Counting the levels of LiH³⁺ under −0.32 at R = 5

An electron in ℝ³ has H = −½Δ − 3/r_A − 1/r_B in atomic units, with A and B fixed 5 apart. How many states, not counting spin, lie below E = −0.32?

Intervals for energies are rounded outwards (lower ends down, upper ends up). The percentage comes from the printed numbers.

The united atom, of charge 4, has n < 5 there, or 1 + 4 + 9 + 16 = 30 states. The classical phase space holds 38.1. None of this is a proof.

With ξ = (r_A+r_B)/5, η = (r_B−r_A)/5 and axial angular momentum ±m, 2r_Ar_B(H + 0.32) splits into
X = −∂(ξ²−1)∂ + m²/(ξ²−1) + 4(ξ²−1) − 20ξ and Y = −∂(1−η²)∂ + m²/(1−η²) + 4(1−η²) − 10η.
Its positive prefactor keeps the number of negative directions, so each pair of eigenvalues with αᵢ + βⱼ < 0 is one level under −0.32, whose united-atom name has l = j+m and n = i+l+1. On Laguerre and Legendre series X and Y are diagonal plus squares. Dropping all squares gives αᵢ ≥ 4(2i+m+1) − m²/4 − 40 and βⱼ ≥ l(l+1) − 10. Keeping the squares among the first N and L coefficients raises these floors, and setting the other coefficients to zero gives ceilings. That brackets the number of levels at each m:
N | L | m=0 | m=1 | m=2 | m=3 | m≥4 | states | time
0 | 0 | 0–29 | 0–21 | 0–14 | 0–8 | 0–4 | 0–123 | 1 ms
2 | 3 | 6–26 | 5–16 | 3–8 | 1–2 | 0 | 24–78 | 10 ms
3 | 5 | 10–18 | 8–9 | 4 | 1 | 0 | 36–46 | 10 ms
4 | 7 | 13–15 | 8 | 4 | 1 | 0 | 39–41 | 20 ms
5 | 9 | 13–14 | 8 | 4 | 1 | 0 | 39–40 | 20 ms
6 | 12 | 13 | 8 | 4 | 1 | 0 | 39 | 20 ms

Here are the eigenvalues, each certified to a unit in its last place, and the last β with which each α has a negative sum. All of them grow with m, so the first empty m ends the list.
m = 0: α = −24.7, −18.2, −10.5, 0.2, 13.2, …; β = −4.7, 4.5, 10.1, 15.0, 22.6, 32.4, …. −24.7 pairs up to 22.6 (1sσ to 5gσ); −18.2 pairs up to 15.0 (2sσ to 5fσ); −10.5 pairs up to 10.1 (3sσ to 5dσ); 0.2 pairs up to −4.7 (4sσ).
m = 1: α = −24.1, −15.8, −6.0, 6.0, …; β = 0.8, 8.8, 15.0, 22.6, 32.4, …. −24.1 pairs up to 22.6 (2pπ to 5gπ); −15.8 pairs up to 15.0 (3pπ to 5fπ); −6.0 pairs up to 0.8 (4pπ).
m = 2: α = −23.1, −13.1, −1.8, …; β = 6.9, 14.7, 22.7, 32.5, …. −23.1 pairs up to 22.7 (3dδ to 5gδ); −13.1 pairs up to 6.9 (4dδ).
m = 3: α = −21.7, −10.3, …; β = 14.0, 22.7, …. −21.7 pairs up to 14.0 (4fφ).
m = 4: α = −20.0, …; β = 22.6, …. No sum is negative.
That makes exactly 13 + 2×(8 + 4 + 1) = 39 states.

Compared with the united atom, 5fσ, 5fπ, 5gσ, 5dσ, 5gπ and 5gδ have sunk below −0.32. As 39 > 30, merging the nuclei, which does bound the ground state from below, fails for excited ones. The last level in is 5gδ, in [−0.3252, −0.3251], and the first out is 5gφ, in [−0.3079, −0.3078]. Phase space was 2.3% too low.

At R = 10, X's last terms become 16(ξ²−1) − 40ξ, and Y's 16(1−η²) − 20η.
m = 0: α = −37.6, −26.9, −11.5, 7.2, 28.7, …; β = −10.6, 6.6, 19.3, 23.8, 30.4, 39.7, …. −37.6 pairs up to 30.4 (1sσ to 5gσ); −26.9 pairs up to 23.8 (2sσ to 5fσ); −11.5 pairs up to 6.6 (3sσ, 4pσ); 7.2 pairs up to −10.6 (4sσ).
m = 1: α = −33.9, −20.3, −3.0, 17.2, …; β = −1.1, 14.2, 24.3, 30.6, 39.8, …. −33.9 pairs up to 30.6 (2pπ to 5gπ); −20.3 pairs up to 14.2 (3pπ, 4dπ); −3.0 pairs up to −1.1 (4pπ).
m = 2: α = −29.6, −13.7, 5.3, …; β = 8.7, 22.2, 31.3, …. −29.6 pairs up to 22.2 (3dδ, 4fδ); −13.7 pairs up to 8.7 (4dδ).
m = 3: α = −24.9, −7.1, …; β = 18.8, 31.0, …. −24.9 pairs up to 18.8 (4fφ).
m = 4: α = −20.0, …; β = 29.6, …. No sum is negative.
That makes exactly 12 + 2×(7 + 3 + 1) = 34 states. From R = 5, the list loses 5gδ, 5fπ and 5dσ.

At R = 20, X's last terms become 64(ξ²−1) − 80ξ, and Y's 64(1−η²) − 40η.
m = 0: α = −68.62, −42.57, −11.86, 22.63, …; β = −22.57, 10.53, 39.44, 51.93, 62.55, 70.99, …. −68.62 pairs up to 62.55 (1sσ to 5gσ); −42.57 pairs up to 39.44 (2sσ to 4dσ); −11.86 pairs up to 10.53 (3sσ, 4pσ).
m = 1: α = −56.8, −28.3, 4.4, 40.7, …; β = −5.0, 26.1, 52.5, 63.2, …. −56.8 pairs up to 52.5 (2pπ to 4fπ); −28.3 pairs up to 26.1 (3pπ, 4dπ); 4.4 pairs up to −5.0 (4pπ).
m = 2: α = −44.8, −13.9, 20.7, …; β = 12.6, 41.7, 65.2, …. −44.8 pairs up to 41.7 (3dδ, 4fδ); −13.9 pairs up to 12.6 (4dδ).
m = 3: α = −32.5, 0.5, …; β = 30.3, 57.2, …. −32.5 pairs up to 30.3 (4fφ).
m = 4: α = −20.0, …; β = 48.3, …. No sum is negative.
That makes exactly 10 + 2×(6 + 3 + 1) = 30 states. From R = 5, the list loses 4sσ, 5gδ, 5gπ, 5fπ, 5fσ and 5dσ.